Temple's bound with a proved gap for a 15-site piece of the square lattice in the Hubbard model

The sites, with one orbital each, lie on a square grid:

 1   2
 3   4   5   6   7
     8   9  10  11
    12  13  14
            15

The 20 nearest-neighbour bonds are 1–2, 3–4–5–6–7, 8–9–10–11, 12–13–14–15, 1–3, 2–4, 4–8, 5–9, 6–10, 7–11, 8–12, 9–13 and 10–14. The Hamiltonian is H = −t Σ hᵢⱼ + U Σ nᵢ↑nᵢ↓, where hᵢⱼ = Σσ (c†ᵢσ cⱼσ + h.c.) hops along a bond. Here t = 1 and U = 3, so energies are in units of t.

With four electrons and total spin 0, this finite lattice model has 4,200 multiplets, with energies E₀ ≤ E₁ ≤ …. We bound E₀ from both sides, using only products of the Hamiltonian with vectors.

Bounds are rounded outwards: lower ones (including Temple's ρ) down, and upper ones (the mean energies) up. Differences and percentages come from the printed numbers.

Temple's inequality says that a state with mean energy m and variance σ² gives E₀ ≥ m − σ²/(ρ − m), provided that m < ρ ≤ E₁. It follows from ⟨(H − E₀)(H − ρ)⟩ ≥ 0. A Ritz value for E₁ is an upper bound, so it can't serve as ρ. But the repulsion is positive, so no level Eⱼ falls as U grows, and at U = 0 all are known. The one-electron levels are ±3.0240, ±2.2095, ±1.8172, ±1.3343, ±0.8143, ±0.3901, ±0.2748 and 0. Listing their occupations from the lowest up, the free singlets begin:

level | occupations | energy
E₀ | 22 | −10.4670
E₁ | 211 | −10.0747
E₂ | 202 | −9.6824
E₃ | 2101 | −9.5918
E₄ | 121 | −9.2602
E₅ | 2011 | −9.1995

The free E₁ gives ρ = −10.075, but at U = 3 the best trial state has m = −9.779953, which is above it. So start from E₂ ≥ −9.683 and raise U in steps, with the start and the steps planned from the numerical low spectrum up to the final U. Eⱼ ≥ x means that at most j levels lie below x, so finding i of them in a window under x leaves at most j − i below the window, there and at all larger U. Residuals verify each value to 10⁻⁴ (0.01 s in all, without the planning).

U | known | eigenvalues found below that | conclusion
1.65 | E₂ ≥ −9.683 | −9.6885 | E₁ ≥ −9.689

So ρ = −9.689 is valid at U = 3. The trial states are Lanczos vectors grown from the free ground singlet, which has Σ⟨nᵢ↑nᵢ↓⟩ = 0.0142 + 2×0.0233 + 0.1028 + 0.0160 + 0.0133 + 0.0034 + 0.0197 + 0.0371 + 0.0626 + 0.0072 + 0.0017 + 0.0099 + 0.0159 + 0.0004 = 0.3508, and so m ≈ −10.4670 + 3×0.3508. The tridiagonal matrix begins with −9.41, −1.24, −0.32, 4.14, 0.98 on its diagonal and 1.58, 3.11, 5.66, 6.01 beside it. Lehmann's bound is Temple's for the vector of the same Krylov space that makes it highest. Widths are shares of the 0.366 that m gains in all.

Lanczos steps | m ≥ E₀ | σ² | ρ − m | Temple | width | Lehmann | width
0 | −9.414 | 2.50 | −0.275 | no bound | – | no bound | –
1 | −9.7096 | 0.325 | 0.0206 | −25.5 | 4314% | −24.9 | 4150%
2 | −9.7484 | 0.148 | 0.0594 | −12.24 | 681% | −11.52 | 484%
3 | −9.763 | 0.0519 | 0.074 | −10.47 | 193% | −10.24 | 130%
4 | −9.770 | 0.0285 | 0.081 | −10.13 | 98% | −9.97 | 55%
6 | −9.7755 | 0.00615 | 0.0865 | −9.847 | 20% | −9.814 | 11%
8 | −9.777 | 0.00419 | 0.088 | −9.825 | 13% | −9.793 | 4.4%
10 | −9.7788 | 0.00234 | 0.0898 | −9.805 | 7.2% | −9.7859 | 1.9%
12 | −9.7794 | 0.00107 | 0.0904 | −9.792 | 3.4% | −9.7828 | 0.93%
15 | −9.7798 | 0.000340 | 0.0908 | −9.7836 | 1.0% | −9.7809 | 0.30%
20 | −9.779953 | 0.0000074 | 0.090953 | −9.780035 | 0.022% | −9.779999 | 0.013%

Taking E₀ ≈ −9.779953, after six steps the upper bound is off by 0.0045 and Temple's by 0.067. The inequality allows the admixed states to sit at ρ, 0.0910 above E₀, while their typical excitation energy σ²/(m − E₀) is 0.00615/0.0045 ≈ 1.4. The numerical E₁ ≈ −9.489 in place of ρ would narrow Temple's last bracket by a factor of 3.20. Temple's last bound is −9.780035, and Lehmann's best gives −9.779999 ≤ E₀ ≤ −9.779953. This singlet is nondegenerate, with the next at least 0.090953 higher.